Zero-point energy of ²⁷Al³¹P from local energies

The ³Π state of ²⁷Al³¹P, not rotating and with electron spin ignored, is modelled in cm⁻¹ on the whole line by

H = −2.63 d²/dx² + V, V = 19870y² − 400y³ + 500y⁴, y = 1 − e⁻ˣ < 1.

Here x = 1.5(r − 2.223) for a bond length r in Å, and the reduced mass 14.42 u gives the kinetic coefficient K = 2.63. V was fitted to B3LYP/def2-TZVPP energies from 1.98 to 2.64 Å (rms error 2 cm⁻¹ about its unrounded minimum) and made to keep a single well outside that range; the rounded numbers define H.

Enclose the lowest eigenvalue E₀, and test the spectroscopic formulas for ²⁷Al³¹P against it. All claims are about this model, not about experiment.

Bounds, including any figure marked "at least", are rounded outwards (lower ones down, upper ones up). Slacks and percentages come from the printed numbers.

Expanding, V = 19870(x² − 1.02x³ + 0.6387x⁴ + …). Perturbation theory then gives levels Y₀₀ + ωₑ(v + ½) − ωₑxₑ(v + ½)², with ωₑ = 2√(2.63·19870) = 457.200612, ωₑxₑ = 2.612144 and Dunham's constant Y₀₀ = 0.031202.

A Morse curve D(y − η)² has levels (2v + 1)√(KD)(1 − η) − K(v + ½)². With D = 19793 and η = 3×10⁻⁵, V minus that curve is about −1.781×10⁻⁵ + 1.188y + 77y² − 400y³ + 500y⁴, which is at least −0.01 (lowest at y = 0.407). So

E₀ ≥ √(2.63·19793)·0.99997 − 2.63/4 − 0.01 ≥ 227.48.

For A = d/dx + W(y), H = K A†A + U with U = V − KW² + K(1 − y)dW/dy, so E₀ ≥ min U. A linear W repeats the Morse comparison. A term wy² in W would cancel the −400y³ at w ≈ −0.875, and keeps U bounded below for |w| < √(500/2.63) = 13.8. Take

W = −0.51006 + 86.938y − 0.875y²,
U ≈ 227.9627 − 0.002124y − 5.853y² + 0.1321y³ + 498y⁴.

U has minima 227.9456 at y = −0.077 and 227.9454 at y = 0.077, so E₀ ≥ 227.945. That removes 93% of the Morse bound's slack. It is still 0.033 under the best upper bound below, 227.9782406. In an uncertified grid solution the discarded K⟨A†A⟩ accounts for 1.3×10⁻⁵ cm⁻¹, and the rest is the mean of U above the bound.

From above, take φ = exp(−86.48x − 87e⁻ˣ). Integrating by parts, 174⟨yⁿ⁺¹⟩ = (1.04 − n)⟨yⁿ⟩ + n⟨yⁿ⁻¹⟩, so ⟨y⟩ = 0.005977, ⟨y²⟩ = 0.00574850046, ⟨y³⟩ = 3.6985×10⁻⁵ and ⟨y⁴⟩ = 9.8695×10⁻⁵. The kinetic energy is 2.63·86.48/2, and

E₀ ≤ ⟨H⟩ ≈ 113.721200 + 114.222704 − 0.014794 + 0.049348, at most 227.97846.

The local energy Hφ/φ ≈ 228.099 + 9.152y − 36.47y² − 400y³ + 500y⁴ has variance σ² = 0.24552. Also V ≥ 19790y² − 1, which puts E₁ above 677.5. Temple's inequality, E₀ ≥ ⟨H⟩ − σ²/(E₁ − ⟨H⟩), then lowers ⟨H⟩ by 0.24552/(677.5 − 227.97846) ≈ 0.000546, to E₀ ≥ 227.97791.

Now multiply φ by a polynomial F(y). Any positive ψ gives Barta's bound E₀ ≥ min Hψ/ψ, which is the factorization with W = −ψ′/ψ; a linear program chooses F for it. Temple's bound uses the F of lowest energy (Ritz's). Each slack is the distance below 227.9782406, relative to the anharmonic shift |E₀ − ωₑ/2| = 0.622.

degree ≤ | Barta | slack | Temple | slack | Ritz (upper) | time
0 | 198.03 | 4810% | 227.97791 | 0.053% | 227.97846 | 300 ms
2 | 226.76 | 196% | 227.97790 | 0.055% | 227.97840 | 300 ms
4 | 227.961 | 2.8% | 227.9782405 | 1.6×10⁻⁵% | 227.9782406 | 500 ms
6 | 227.978194 | 0.0075% | 227.9782405 | 1.6×10⁻⁵% | 227.9782406 | 700 ms
8 | 227.9782376 | 0.00048% | 227.9782405 | 1.6×10⁻⁵% | 227.9782406 | 1.0 s

Barta's certificate for degree ≤ 4 is F = 1 − 0.009903y + 0.025y² + 0.31y³ + 0.096y⁴. Its local energy dips to 227.9614 at y = −0.075 and 227.9618 at y = 0.069, while φ has an rms width of 0.076 in y. Sturm's theorem shows that neither F nor (H − 227.961)(Fφ)/φ has a root with y ≤ 1.

Barta's bound passes Temple's for φ alone at degree 6. For ²⁷Al³¹P the best enclosure is 227.9782405 ≤ E₀ ≤ 227.9782406 cm⁻¹. Hence ωₑ/2 = 228.600 is too high by at least 0.62, ωₑ/2 − ωₑxₑ/4 = 227.9473 is too low by at least 0.030 and ωₑ/2 − ωₑxₑ/4 + Y₀₀ = 227.978472 is too high by at least 0.00023.

Gaps and ratios use the printed bounds unless stated. Intermediate decimals and uncertified values are each rounded from full precision, but the tested formulas use the printed constants. The final lower bound is the table's at degree 4, and the worked certificates are lower rungs.